Ground-state bootstrap of two coupled Kerr oscillators

Bosonic modes a and b have, with no cut-off on the number of quanta,
  H = a†²a² − a†a + b†²b² − b†b − 0.25(a†b + b†a).
Bound its lowest eigenvalue E₀ on both sides.

Bounds, including derived ones, are rounded outwards (lower ones down, upper ones up). Widths, growth factors and percentages come from the printed numbers.

H conserves a†a + b†b. Means are taken in a ground state, averaged over all phase rotations that fix H, (a, b) → (b, a) and complex conjugation, so they are real. The equations of motion are
  [a, H] = 2a†a² − a − 0.25b
  [b, H] = 2b†b² − 0.25a − b
No operator lowers the ground energy, so ⟨O†[H, O]⟩ ≥ 0:
  O = a: −2⟨a†²a²⟩ + ⟨a†a⟩ + 0.25⟨b†a⟩ ≥ 0
  O = a†: 2⟨a†²a²⟩ + 3⟨a†a⟩ − 0.25⟨b†a⟩ − 1 ≥ 0
  O = a†a: 0.25⟨b†a⟩ ≥ 0
  O = a†b: 2⟨a†²b†a²b⟩ − 2⟨a†b†²ab²⟩ + 0.25⟨a†b†a²⟩ + 4⟨a†b†ab⟩ − 0.25⟨b†²ab⟩ − 2⟨b†²b²⟩ + 0.25⟨b†a⟩ ≥ 0

For a short certificate, H equals −2.15 + Σ v†Gv, where the positive pivots of G's Gaussian elimination show that it is a sum of squares:
  v = (b†b, b†a, a†b, a†a, 1), G = [0.957, −0.106, 0.1228, −0.032795, −0.9924; −0.106, 0.0278, −0.0263, 0.1228, −0.0187; 0.1228, −0.0263, 0.0278, −0.106, −0.0193; −0.032795, 0.1228, −0.106, 0.957, −0.9924; −0.9924, −0.0187, −0.0193, −0.9924, 2.15], pivots ≈ 0.96, 0.016, 0.0020, 0.043, 0.017
    v†Gv = 0.957a†²a² + 0.0168(a†²ab + a†b†a²) − 0.0263(a†²b² + b†²a²) − 0.00999a†b†ab + 0.0168(a†b†b² + b†²ab) + 0.957b†²b² − a†a − 0.25(a†b + b†a) − b†b + 2.15
  v = (b², ab, a²), G = [0.043, −0.0168, 0.0263; −0.0168, 0.00999, −0.0168; 0.0263, −0.0168, 0.043], pivots ≈ 0.043, 0.0034, 0.014
    v†Gv = 0.043a†²a² − 0.0168(a†²ab + a†b†a²) + 0.0263(a†²b² + b†²a²) + 0.00999a†b†ab − 0.0168(a†b†b² + b†²ab) + 0.043b†²b²
So E₀ ≥ −2.15. With squares only, the optimum has ⟨(a†a + b†b − 2)(a†a + b†b − 3)⟩ = −0.097, which no whole number of quanta allows. Imposing the sign of such products, near the mean numbers that diagonalization gives for the Kerr modes and their total, closes 94% of its distance from the best upper bound found below.

By themselves, squares O†O with O above degree 2 add nothing, since their leading terms can't cancel. They count in the rows that impose both ⟨O†O⟩ ≥ 0 and ⟨O†[H, O]⟩ ≥ 0, which do not use the products. The table has the least and greatest ⟨H⟩ that the constraints allow, for all O up to a degree, from exactly checked semidefinite duals. The width between them is relative to 1.34, the best upper bound's gain over the best coherent state, whose energy is about −0.781.

constraints | free moments | lower | upper | width | seconds
squares only | 6 | −2.12419 | none | — | 0.07
squares and such products | 6 | −2.11840 | none | — | 0.1
both, degree 2 | 10 | −2.1240 | −0.33 | 1.3 | 0.2
both, degree 3 | 17 | −2.1224 | −1.65 | 0.35 | 0.3
both, degree 4 | 25 | −2.11803399 | −2.11803398 | 7.5×10⁻⁹ | 0.7

A trial state with 30 oscillator states a mode gives E₀ ≤ −2.11803398. With constraints left out at degree 3, each bound's distance from the opposite end of the best interval, [−2.11803399, −2.11803398], grows by the factor in brackets:

restriction | lower | upper
O above degree 2 only annihilates | −2.1240 (×1.4) | −0.33 (×3.8)
O above degree 2 has at most one creation operator | −2.1228 (×1.1) | −0.33 (×3.8)
no O above degree 2 mixes modes | −2.1240 (×1.4) | −1.39 (×1.6)
⟨O†[H, O]⟩ ≥ 0 only to degree 2, stationarity kept | −2.1228 (×1.1) | −0.33 (×3.8)
⟨O†O⟩ only to degree 2 | −2.1233 (×1.2) | −1.61 (×1.1)

With ⟨H⟩ at most the trial state's energy, the constraints bound other means, beside uncertified values.

mean of | certified at degree 3 | an optimum with squares only
a†a | [0.999, 1.092] | 1.05
a†²a² | [0.05, 0.17] | 0.12
a†b + b†a | [0.89, 1.09] | 0.98
a†b†ab | [0.94, 1.13] | 1.06

The best coherent state, rounded to a = 0.8 and b = 0.8, gives E₀ ≤ −0.780. On the Fock states |0, 2⟩, |1, 1⟩, |2, 0⟩,
  H = [0, −0.25√2, 0; −0.25√2, −2, −0.25√2; 0, −0.25√2, 0],
and the vector (0.17, 1, 0.17) gives E₀ ≤ −2.11799. The ratio ⟨a†²a²⟩/⟨a†a⟩² is in [0.04, 0.18], so the number distribution is narrower than Poisson's.